Delsarte–Yudin bounds for 42 particles on the sphere S³ with the soft-core repulsion 1/(1 + (r/1.2)⁶)

N = 42 classical particles lie on the unit sphere in ℝ⁴, and r is the chord between two. The energy E sums 1/(1 + (r/1.2)⁶) over all 861 pairs, and E₀ is its minimum. Particles may coincide.

Bounds are rounded outwards (lower ones down, upper ones up). Gaps and the slack on the trial come from the printed bounds.

Write 1/(1 + (r/1.2)⁶) as f(t), with t = x·y = 1 − r²/2. The zonal polynomials of S³ are P₁ = t, P₂ = (4t² − 1)/3, P₃ = 2t³ − t, P₄ = (16t⁴ − 12t² + 1)/5, P₅ = (16t⁵ − 16t³ + 3t)/3, … By the addition theorem, each structure factor S_k = 1 + (1/21) Σ_pairs P_k(t) is a sum of squares. For h = Σ c_k P_k,
E = 882 c₀ − 21 h(1) + Σ_pairs (f − h) + 21 Σ_(k≥1) c_k S_k,
so E₀ ≥ 882 c₀ − 21 h(1) if h ≤ f and c₁, c₂, … ≥ 0. Numerically f = 0.390 + 0.595 P₁ + 0.256 P₂ − 0.0900 P₃ − 0.155 P₄ − 0.0568 P₅ + 0.0233 P₆ + … The negative P₃ term rules out h = f.

Linear programs find h, and interval arithmetic proves h ≤ f. The dual optimum (uncertified) gives a particle w partners at each contact point t, and its first negative S_k shows the least degree worth trying next.
degree | t (w) with w ≥ 0.01 | f(t) | lower bound | next S_k ≤ −0.002 (k ≤ 20) | seconds
1 | −0.024 (41) | 0.258 | 221.9 | S₂ = −13 | 0.05
2 | −1 (1.8), −0.178 (32.5), 1 (6.6) | 0.045, 0.186, 1 | 267.93 | – | 0.03

The best of 300 descents puts the particles on 5 sites, to within r = 0.02: 2 sites holding 9 and 3 sites holding 8. Pairs of sites lie at t = −0.279 (×1), −0.255 (×6), −0.230 (×3). Its S_k start 0.0093, 0.063, 16, 10, 2.7, 9.4. Its verified energy gives 267.93 ≤ E₀ ≤ 269.00. Random positions average 335.37, so the correlation energy (the amount that the upper bound saves) is 66.37. Relative to the correlation energy, the gap is 71% at degree 1 and 1.6% at 2.

A short certificate is exactly
h = 0.32757 + 0.4777 P₁ + 0.1947 P₂,
with h ≤ f proved on 14 subintervals. It has h(1) = 0.99997 against f(1) = 1, so E₀ ≥ 267.91. Its slack on the trial is 1.09. From unrounded values, the S_k supply 32.7% of that, including S₁ (8.7%) and S₂ (24.0%). The table shares out the rest, assigning the trial's pairs to the nearest local minimum of f − h.
t | P₁, P₂ | f | h | pairs | share of slack
−1 | −1, 1 | 0.04458 | 0.04457 | 0 | 0%
−0.178 | −0.178, −0.291 | 0.18589 | 0.18586 | 705 | 66.9%
1 | 1, 1 | 1.00000 | 0.99997 | 156 | 0.4%

The same h gives E₀ ≥ 0.163785N² − 0.499985N for every N.
N | lower | trial's sites × occupancy | upper
40 | 242.056 | 5×8 | 242.683
41 | 254.823 | 1×9 + 4×8 | 255.741
42 | 267.91 | 2×9 + 3×8 | 269.00
43 | 281.33 | 3×9 + 2×8 | 282.45
44 | 295.08 | 2×9 + 2×8 + 1×7 + 1×3 | 299.91

Must particles come close? If all pairs have r ≥ r₀, h ≤ f is only needed there, and degree 20 gives E ≥ 268.11 for r₀ = 0.05, E ≥ 268.63 for r₀ = 0.1 and E ≥ 271.99 for r₀ = 0.2. The last exceeds the upper bound, so every ground state has a pair with r < 0.2.